9 repelling beads joined by 12 springs

Classical beads a to i move in a plane. Each of the springs ab, ad, ai, bc, bg, cd, de, ef, eh, fg, fi, gh has the energy r²/2, and each of the 36 pairs of beads adds −ln r, r being their distance. Springs can cross. Enclose the lowest energy E₀.

Bounds are rounded outwards (lower ones down, upper ones up), the best c down, and energies in other dimensions up. Unless stated otherwise, gaps come from the printed bounds.

For any w > 0, −ln r ≥ m(w) − wr²/2 with m = (1 + ln w)/2, and equality at w = 1/r². Giving each pair a weight w leaves Σ m(w) plus a quadratic form in the positions, with the matrix Ω = L − L(w), where L is the springs' graph Laplacian and L(w) that of the weights. So Ω ⪰ 0 proves E₀ ≥ Σ m(w).

Equal weights. The degrees are 3, 3, 2, 3, 3, 3, 3, 2, 2, and det(λ − L) = λ(λ − 1)(λ − 2)(λ − 3)(λ − 4)(λ² − 6λ + 6)(λ² − 8λ + 14). Its lowest nonzero root, 1, must cover the eigenvalue 9w of L(w), so w = 0.1111 (rounded down) and E₀ ≥ −21.56.

Paths. There are 12, 17, 7 pairs at graph distances D = 1, 2, 3. Try w = c/D². By Cauchy–Schwarz a pair's r² is at most D times the sum of r² along a shortest path, so it loads each spring there by c/D, shared equally among such paths. The loads, divided by c, are
bg de: 1 + 4/2 + (5/2)/3 = 3.8333
ab ad ef fg: 1 + 3/2 + (3/2)/3 = 3
ai fi: 1 + 3/2 + 1/3 = 2.8333
bc cd eh gh: 1 + 2/2 + 2/3 = 2.6667
Loads up to 1 keep Ω ⪰ 0, so c ≈ 0.2609. The unrounded c gives m ≈ −0.1719, −0.8650, −1.2705 and E₀ ≥ −25.67. Testing Ω directly allows c = 0.3983, for −18.05.

Free weights. E is convex in the Gram matrix of the beads, so its minimum in 8 dimensions is easy to find, and its unrounded distances give the best w, here rounded down.
pairs | D | r | w | m | r in 2D
ab ad ef fg | 1 | 1.623 | 0.379 | 0.0149 | 1.04–2.09
ai fi | 1 | 1.735 | 0.332 | −0.0513 | 1.74–1.76
bc cd eh gh | 1 | 1.579 | 0.4 | 0.0419 | 1.23–1.73
bg de | 1 | 2.176 | 0.211 | −0.2779 | 2.07–2.42
ac fh | 2 | 2.275 | 0.193 | −0.3225 | 2.38–2.51
ae ag bf df | 2 | 2.833 | 0.124 | −0.5437 | 2.46–3.11
af | 2 | 2.478 | 0.162 | −0.4101 | 2.50
bd eg | 2 | 1.768 | 0.319 | −0.0713 | 1.06–1.13
bh ce cg dh | 2 | 3.462 | 0.0834 | −0.7421 | 3.30–3.89
bi di ei gi | 2 | 2.925 | 0.116 | −0.5771 | 2.43–3.45
ah cf | 3 | 3.999 | 0.0625 | −0.8863 | 4.15–4.28
be dg | 3 | 2.803 | 0.127 | −0.5318 | 2.26–2.71
ch | 3 | 4.364 | 0.0525 | −0.9735 | 4.71
ci hi | 3 | 3.944 | 0.0642 | −0.8729 | 4.06–4.22
Ω has the diagonal 1.245, 1.241, 0.661, 1.241, 1.241, 1.245, 1.241, 0.661, 0.744, and exact elimination finds only the positive pivots 1.24, 0.931, 0.358, 0.237, 0.07, 0.223, 0.02, 0.002. So E₀ ≥ −14.64. Weights of 14 digits (<0.01 s) give −14.60, and with the best of 150 descents in 2D,
−14.60 ≤ E₀ ≤ −13.42.

Relative to the spring energy, which the virial theorem fixes at 18, the gap is 45% with equal weights, 68% with paths, 26% with the best c and 6.6% with free weights. The relaxed optimum spans 3 dimensions (numerically), with Σx² = 17.3, 9.65, 3.13 along its principal axes. The trial has Σx² = 19.4, 12.0. Of the gap, from unrounded values, 6.1% is the quadratic form Ω, and the tangents lose 93.9%, led by the rows of ab (38.0%), bd (29.3%) and bi (8.4%). The best energies found in 1D (−8.01) and in 3D (−14.59) obey the same bound.